A quantum dot of 24 unit cubes in three layers

Layer 1:
· · A · ·
· B C · ·
· D E · ·
F G · · ·
· H · · ·

Layer 2:
· I J · ·
· K L M N
· O P Q R
S T · · ·
· · · · ·

Layer 3:
· · · · ·
· · · · ·
· · · U ·
V W · X ·
· · · · ·

Layers are stacked along z, with x to the right and y up the page. Bound the lowest eigenvalue λ of the continuum −∇² in the union of A to X, with ψ = 0 on its surface. Then bound the probabilities of some well-occupied cubes.

Bounds, including those on probabilities, are rounded outwards (lower ones down, upper ones up). Gaps and the probabilities' ranges come from the printed bounds.

Enlarging the dot lowers λ, so the enclosing 5×5×3 box gives λ ≥ π²(1/25 + 1/25 + 1/9) ≥ 1.886. The ball of the same volume 24, with a radius just under 1.7895, lies lower too (Faber–Krahn), so λ ≥ π²/1.7895² ≥ 3.082. Along a wall-to-wall chord of length ℓ, the kinetic energy is at least π²/ℓ² per unit probability. Summed over the axis-parallel chords through a point, 1/ℓ² is 1/16 + 1/16 + 1/4 = 3/8 in K and O; 1/16 + 1/9 + 1/4 = 61/144 in G, L, P and T; 1/16 + 1/4 + 1/4 = 9/16 in B, D and Q; 1/9 + 1/4 + 1/4 = 11/18 in C, E and J; 1/16 + 1/4 + 1 = 21/16 in I, M, N and R; 1/9 + 1/4 + 1 = 49/36 in A, F, S, V and W; and no less in H, U and X. So λ ≥ 3π²/8 ≥ 3.701.

A plane section, which costs at least its own lowest level (certified separately), can replace two of the chords. Each cube then pays for its section and for the chord normal to it.

normal | sections and their lower bounds | a cheapest cube | λ ≥
x | BDGHIKOTW 3.35; ACEJLP 3.56; MQUX 8.58; FSV 10.96; NR 12.33 | K: 3.35 + π²/16 | 3.96
y | FGSTVW 3.56; DEOPQRU 4.65; BCKLMN 4.69; AIJ 9.58; H, X 19.73 | G: 3.56 + π²/16 | 4.17
z | IJKLMNOPQRST 2.49; ABCDEFGH 4.46; UX, VW 12.33 | S: 2.49 + π²/9 | 3.58

The inscribed 2×2×2 box BCDEKLOP gives λ ≤ 3π²/4 ≤ 7.403. A better trial state mixes the normalized ground states of four boxes, each extended by zero: u₁ on BCDEKLOP (2×2×2, level 7.403), u₂ on KLMNOPQR (4×2×1, level 12.96), u₃ on ACEJLP (1×3×2, level 13.44) and u₄ on BDGKOT (1×3×2, level 13.44). Where they overlap, (∫uᵢuⱼ, ∫∇uᵢ·∇uⱼ) is (0.360, 2.00) for u₁u₂; (0.486, 2.94) for u₁u₃ and u₁u₄; (0.281, 1.18) for u₂u₃; (0.116, 0.489) for u₂u₄. These are rounded to the safe side, and ψ = 20u₁ + 3u₂ + 2u₃ + 2u₄ has ∫ψ² ≥ 542.724 and ∫|∇ψ|² ≤ 3915.788, so λ ≤ 7.216.

Hersch's method gives each shared face its own number p, and adds p∫ψ² over that face to the energy on one side and −p∫ψ² on the other, which changes nothing in total. Each cube then separates into intervals with these Robin coefficients at their ends (∞ at walls), and λ is at least the lowest cube's level. The table gives each interval's two coefficients and its ground state, with rounded constants and coordinates measured within the cube, and adds up the exact levels, each rounded down.

cube | x ends: ground state | y | z | level ≥
A | (∞, ∞): sin(πx) | (−2.1, ∞): sinh(2.03(1−y)) | (∞, −0.9): sin(0.542z) | 9.86 − 4.12 + 0.29 = 6.03
B | (∞, −0.5): sin(1.17x) | (0.1, ∞): sin(1.63(1−y)) | (∞, −0.2): sin(1.43z) | 1.35 + 2.66 + 2.05 = 6.06
C | (0.5, ∞): sin(1.84(1−x)) | (0.1, 2.1): sin(1.15(1−y) + 0.50) | (∞, −0.5): sin(1.17z) | 3.37 + 1.33 + 1.35 = 6.05
D | (∞, 0.2): sin(1.69x) | (1.5, −0.1): sin(0.914y + 0.55) | (∞, 0): sin(πz/2) | 2.85 + 0.83 + 2.46 = 6.14
E | (−0.2, ∞): sin(1.43(1−x)) | (∞, −0.1): sin(1.50y) | (∞, −0.3): sin(1.35z) | 2.05 + 2.26 + 1.82 = 6.13
F | (∞, −2.5): sinh(2.46x) | (∞, ∞): sin(πy) | (∞, −0.1): sin(1.50z) | −6.08 + 9.86 + 2.26 = 6.04
G | (2.5, ∞): sin(2.38(1−x)) | (3.7, −1.5): sinh(1.42y + 0.41) | (∞, 0): sin(πz/2) | 5.66 − 2.04 + 2.46 = 6.08
H | (∞, ∞): sin(πx) | (∞, −3.7): sinh(3.70y) | (∞, ∞): sin(πz) | 9.86 − 13.66 + 9.86 = 6.06
I | (∞, −1): x | (−2, ∞): sinh(1.92(1−y)) | (∞, ∞): sin(πz) | −3.67 + 9.86 = 6.19
J | (1, ∞): sin(2.03(1−x)) | (−1.6, ∞): sinh(1.43(1−y)) | (0.9, ∞): sin(1.99(1−z)) | 4.11 − 2.04 + 3.97 = 6.04
K | (∞, −0.2): sin(1.43x) | (0, 2): cos(1.08y) | (0.2, ∞): sin(1.69(1−z)) | 2.05 + 1.15 + 2.85 = 6.05
L | (0.2, 2.4): sin(1.25(1−x) + 0.48) | (0.1, 1.6): cos(1.07y − 0.093) | (0.5, ∞): sin(1.84(1−z)) | 1.56 + 1.15 + 3.37 = 6.08
M | (−2.4, 2.2): cosh(2.40(1−x) + 1.6) | (−0.1, ∞): sin(1.50(1−y)) | (∞, ∞): sin(πz) | −5.77 + 2.26 + 9.86 = 6.35
N | (−2.2, ∞): sinh(2.14(1−x)) | (−0.7, ∞): sin(0.921(1−y)) | (∞, ∞): sin(πz) | −4.58 + 0.84 + 9.86 = 6.12
O | (∞, 0.2): sin(1.69x) | (1.2, 0): cos(0.918(1−y)) | (0, ∞): cos(πz/2) | 2.85 + 0.84 + 2.46 = 6.15
P | (−0.2, 1.7): sin(0.871(1−x) + 0.47) | (∞, −0.1): sin(1.50y) | (0.3, ∞): sin(1.74(1−z)) | 0.75 + 2.26 + 3.03 = 6.04
Q | (−1.7, 2.7): sinh(1.67(1−x) + 0.72) | (∞, 0.1): sin(1.63y) | (∞, 3.2): sin(2.48z) | −2.80 + 2.66 + 6.15 = 6.01
R | (−2.7, ∞): sinh(2.67(1−x)) | (∞, 0.7): sin(1.92y) | (∞, ∞): sin(πz) | −7.16 + 3.68 + 9.86 = 6.38
S | (∞, −2.3): sinh(2.25x) | (∞, ∞): sin(πy) | (0.1, 1.8): sin(1.11(1−z) + 0.55) | −5.06 + 9.86 + 1.22 = 6.02
T | (2.3, ∞): sin(2.35(1−x)) | (∞, −1.2): sinh(0.790y) | (0, 2.8): cos(1.17z) | 5.50 − 0.63 + 1.37 = 6.24
U | (∞, ∞): sin(πx) | (3.7, ∞): sin(2.54(1−y)) | (−3.2, ∞): sinh(3.19(1−z)) | 9.86 + 6.45 − 10.18 = 6.13
V | (∞, −1.2): sinh(0.790x) | (∞, ∞): sin(πy) | (−1.8, ∞): sinh(1.68(1−z)) | −0.63 + 9.86 − 2.82 = 6.41
W | (1.2, ∞): sin(2.09(1−x)) | (∞, ∞): sin(πy) | (−2.8, ∞): sinh(2.78(1−z)) | 4.37 + 9.86 − 7.72 = 6.51
X | (∞, ∞): sin(πx) | (∞, −3.7): sinh(3.70y) | (∞, ∞): sin(πz) | 9.86 − 13.66 + 9.86 = 6.06

Hence λ ≥ 6.01, set by Q, which beats the planes' 4.17. Subdividing tightens this. Each row below uses the optimal p on its grid for the lower bound, and Rayleigh–Ritz with piecewise triquadratic functions for the upper one. Graded parts grow as 1:3:5 from both ends.

parts per side | numbers p | functions | lower | upper | gap/upper | time
1 | 35 | 73 | 6.10 | 6.68 | 8.7% | 10 ms
2 equal | 428 | 1003 | 6.28 | 6.58 | 4.6% | 60 ms
4 equal | 4016 | 10039 | 6.40 | 6.55 | 2.3% | 1.2 s
4 graded | 4016 | 10039 | 6.441 | 6.536 | 1.5% | 1.0 s
6 graded | 14220 | 36323 | 6.481 | 6.530 | 0.75% | 11 s

Add a potential ±v where the ground state has probability P. As a trial state it gives λ(±v) ≤ λ ± vP, so with λ ≤ 6.530, Hersch's lower bounds on λ(+v) and λ(−v) confine P.

place | v | λ(+v) ≥ | λ(−v) ≥ | proved range of P | best trial state
L | 2 | 6.756 | 6.019 | 11.3% to 25.6% | 18.0%
C | 2 | 6.670 | 6.144 | 7.0% to 19.3% | 12.9%
K | 2 | 6.653 | 6.165 | 6.1% to 18.3% | 12.2%